A waveguide of width 4 with three bulges

x | 0 | 3 | 6 | 10 | 11 | 17 | 18 | 20 | 23 | 25 | 26 | 32
ceiling | 4 | 2 | 4 | 1 | 2 | 3 | 0 | 2 | −1 | −6 | −7 | −7
floor | 0 | 0 | −1 | −1 | −2 | −3 | −4 | −5 | −6 | −8 | −10 | −11

Two hard walls run straight between these heights, and level beyond them. Bound the eigenvalues λₙ of −∇² below the continuum.

Bounds are rounded outwards (lower ones down, upper ones up), and all levels with the potential V are rounded down. Gaps and percentages come from the printed numbers.

The continuum's edge is π²/16 = 0.6168503. A cross-section of width w costs at least V = π²/w², so the lowest level of −f″ + Vf is a lower bound. Trial states f(x) times the local transverse ground state instead see W = V + (π²(a² + ab + b²)/3 + (a − b)²/4)/w², where a and b are the floor's and ceiling's slopes. So every level of −f″ + Wf is an upper bound (Born–Huang).

x | w | a, b | Ww²
0 to 3 | 4 to 2 | 0, −2/3 | 31π²/27 + 1/9 = 11.44
3 to 6 | 2 to 5 | −1/3, 2/3 | 10π²/9 + 1/4 = 11.22
6 to 10 | 5 to 2 | 0, −3/4 | 19π²/16 + 9/64 = 11.86
10 to 11 | 2 to 4 | −1, 1 | 4π²/3 + 1 = 14.16
11 to 17 | 4 to 6 | −1/6, 1/6 | 109π²/108 + 1/36 = 9.989
17 to 18 | 6 to 4 | −1, −3 | 16π²/3 + 1 = 53.64
18 to 20 | 4 to 7 | −1/2, 1 | 5π²/4 + 9/16 = 12.90
20 to 23 | 7 to 5 | −1/3, −1 | 40π²/27 + 1/9 = 14.73
23 to 25 | 5 to 2 | −1, −5/2 | 17π²/4 + 9/16 = 42.51
25 to 26 | 2 to 3 | −2, −1 | 10π²/3 + 1/4 = 33.15
26 to 32 | 3 to 4 | −1/6, 0 | 109π²/108 + 1/144 = 9.968

At the energy edge − κ², the solution that decays on the left starts with f′/f = κ. By Sturm, a level lies lower exactly if f has a node or ends with f′/f < −κ. In unit steps, integrate with each step's least V at κ = 0.55, and with its largest W at κ = 0. The integration carries unrounded values.

to x | w there | least V | f′/f | largest W | f′/f
1 | 10/3 | 0.617 | 0.550 | 1.030 | 0.364
2 | 8/3 | 0.888 | 0.706 | 1.609 | 0.877
3 | 2 | 1.388 | 0.988 | 2.861 | 1.459
4 | 3 | 1.097 | 0.901 | 2.804 | 1.478
5 | 4 | 0.617 | 0.646 | 1.246 | 0.898
6 | 5 | 0.395 | 0.445 | 0.701 | 0.523
7 | 17/4 | 0.395 | 0.365 | 0.657 | 0.371
8 | 7/2 | 0.546 | 0.434 | 0.968 | 0.515
9 | 11/4 | 0.806 | 0.624 | 1.568 | 0.893
10 | 2 | 1.305 | 0.935 | 2.965 | 1.495
11 | 4 | 0.617 | 0.654 | 3.540 | 1.702
12 | 13/3 | 0.526 | 0.528 | 0.624 | 0.634
13 | 14/3 | 0.453 | 0.439 | 0.532 | 0.331
14 | 5 | 0.395 | 0.362 | 0.459 | 0.121
15 | 16/3 | 0.347 | 0.291 | 0.400 | −0.100
16 | 17/3 | 0.307 | 0.220 | 0.351 | −0.441
17 | 6 | 0.274 | 0.146 | 0.311 | −1.539
18 | 4 | 0.274 | 0.092 | 3.352 | −0.017
19 | 11/2 | 0.326 | 0.095 | 0.806 | 0.164
20 | 7 | 0.201 | −0.020 | 0.426 | −0.034
21 | 19/3 | 0.201 | −0.141 | 0.367 | −0.318
22 | 17/3 | 0.246 | −0.246 | 0.459 | −0.731
23 | 5 | 0.307 | −0.336 | 0.589 | −2.889
24 | 7/2 | 0.395 | −0.382 | 3.470 | node
25 | 2 | 0.806 | 0.062 | 10.627 | –
26 | 3 | 1.097 | 0.656 | 8.287 | –
27 | 19/6 | 0.984 | 0.784 | 1.108 | –
28 | 10/3 | 0.888 | 0.763 | 0.994 | –
29 | 7/2 | 0.806 | 0.716 | 0.897 | –
30 | 11/3 | 0.734 | 0.666 | 0.814 | –
31 | 23/6 | 0.672 | 0.618 | 0.741 | –
32 | 4 | 0.617 | 0.572 | 0.678 | –

The first ends above −0.55 with no node, so no level is below 0.3143. The second has a node, so a level lies below the edge. These and finer steps give these levels, where with V only the first is a bound:

step | levels with V | with W
1 | 0.3206, 0.4829 | 0.616654
1/4 | 0.3631, 0.5134 | 0.5679
1/32 | 0.3774, 0.5229 | 0.5550

Cutting off a lead 1.5 widths down with a Robin wall of coefficient κ leaves a tail that costs at least its threshold minus κ². So λₙ is at least the smaller of that and the cut region's n-th level, which finite elements bound by Lehmann–Goerisch. The same functions, with tails that decay at the rate κ, give upper bounds. Binding is the edge minus the upper bound.

n | κ | lower | upper | binding/edge | gap/binding
1 | 0.3366 | 0.50328 | 0.50344 | 18.4% | 0.14%
2 | 0.1934 | 0.579393 | 0.579400 | 6.07% | 0.019%

Neumann cuts at x = 0 and 32 leave level 3 at or above 0.7857, so exactly two levels lie below the edge. Of the binding energies of the first two, in steps of 1/32, V gives 211% and 251%, and W gives 55% and nothing.